11 repelling beads joined by 10 springs into a star with arms of 2, 2, 2 and 4 springs

Classical beads a to k move in three dimensions. Each of the springs ab, bc, cd, cf, ch, de, fg, hi, ij, jk has the energy r²/2, and each of the 55 pairs of beads adds 1/r, r being their distance. Springs can cross. Enclose the lowest energy E₀.

Bounds are rounded outwards (lower ones down, upper ones up), the best c down, and energies in other dimensions up. Gaps come from the printed bounds.

For any w > 0, 1/r ≥ m(w) − wr²/2 with m = (3/2)w^(1/3), and equality at w = 1/r³. Giving each pair a weight w leaves Σ m(w) plus a quadratic form in the positions, with the matrix Ω = L − L(w), where L is the springs' graph Laplacian and L(w) that of the weights. So Ω ⪰ 0 proves E₀ ≥ Σ m(w).

Equal weights. The degrees are 1, 2, 4, 2, 1, 2, 1, 2, 2, 2, 1, and det(λ − L) = λ(λ² − 3λ + 1)²(λ⁶ − 14λ⁵ + 73λ⁴ − 178λ³ + 206λ² − 98λ + 11). Its lowest nonzero root, 0.158, must cover the eigenvalue 11w of L(w), so w = 0.01436 (rounded down) and E₀ ≥ 20.05.

Paths. There are 10, 12, 14, 10, 6, 3 pairs at graph distances D = 1, 2, 3, 4, 5, 6. Try w = c/D³. By Cauchy–Schwarz a pair's r² is at most D times the sum of r² along a shortest path, so it loads each spring there by c/D², shared equally among such paths. The loads, divided by c, are
ch: 1 + 4/4 + 7/9 + 7/16 + 6/25 + 3/36 = 3.5386
bc cd cf: 1 + 4/4 + 6/9 + 4/16 + 2/25 + 1/36 = 3.0244
hi: 1 + 2/4 + 5/9 + 7/16 + 6/25 + 3/36 = 2.8164
ij: 1 + 2/4 + 2/9 + 4/16 + 6/25 + 3/36 = 2.2956
ab de fg: 1 + 1/4 + 3/9 + 3/16 + 1/25 + 1/36 = 1.8386
jk: 1 + 1/4 + 1/9 + 1/16 + 3/25 + 3/36 = 1.6269
Loads up to 1 keep Ω ⪰ 0, so c ≈ 0.2826. The unrounded c gives m ≈ 0.9843, 0.4922, 0.3281, 0.2461, 0.1969, 0.1641 and E₀ ≥ 24.47. Testing Ω directly allows c = 0.3896, for 27.24.

Free weights. E is convex in the Gram matrix of the beads, so its minimum in 10 dimensions is easy to find, and its unrounded distances give the best w, here rounded down.
pairs | D | r | w | m
ab de fg | 1 | 1.201 | 0.577 | 1.24877
bc cd cf | 1 | 1.519 | 0.285 | 0.98713
ch | 1 | 1.664 | 0.216 | 0.90000
hi | 1 | 1.451 | 0.327 | 1.03341
ij | 1 | 1.322 | 0.432 | 1.13393
jk | 1 | 1.148 | 0.661 | 1.30665
ac ce cg | 2 | 2.719 | 0.0497 | 0.55150
bd bf df | 2 | 2.419 | 0.0706 | 0.61995
bh dh fh | 2 | 2.658 | 0.0532 | 0.56415
ci | 2 | 3.115 | 0.033 | 0.48113
hj | 2 | 2.773 | 0.0469 | 0.54094
ik | 2 | 2.470 | 0.0663 | 0.60710
ad af be bg dg ef | 3 | 3.444 | 0.0244 | 0.43507
ah eh gh | 3 | 3.718 | 0.0194 | 0.40305
bi di fi | 3 | 3.967 | 0.016 | 0.37798
cj | 3 | 4.437 | 0.0114 | 0.33759
hk | 3 | 3.921 | 0.0165 | 0.38187
ae ag eg | 4 | 4.307 | 0.0125 | 0.34812
ai ei gi | 4 | 4.894 | 0.00853 | 0.30648
bj dj fj | 4 | 5.225 | 0.00701 | 0.28708
ck | 4 | 5.585 | 0.00574 | 0.26857
aj ej gj | 5 | 6.070 | 0.00447 | 0.24709
bk dk fk | 5 | 6.338 | 0.00392 | 0.23651
ak ek gk | 6 | 7.133 | 0.00275 | 0.21015
Ω has the diagonal 0.264, 0.868, 2.73, 0.868, 0.264, 0.868, 0.264, 1.176, 1.068, 0.814, 0.23, and exact elimination finds only the positive pivots 0.264, 0.191, 0.606, 0.595, 0.002, 0.523, 0.001, 0.250, 0.160, 0.01. So E₀ ≥ 28.765. Weights of 14 digits (<0.01 s) give 28.779832, and with the best of 150 descents in 3D,
28.779832 ≤ E₀ ≤ 28.779833.

Relative to the upper bound, the gap is 30% with equal weights, 15% with paths, 5.4% with the best c and under 0.0001% with free weights. The relaxed optimum spans 3 dimensions (numerically), with Σx² = 59.5, 12.2, 12.2 along its principal axes. The best energies found in 1D (37.9036) and in 2D (29.0844) obey the same bound.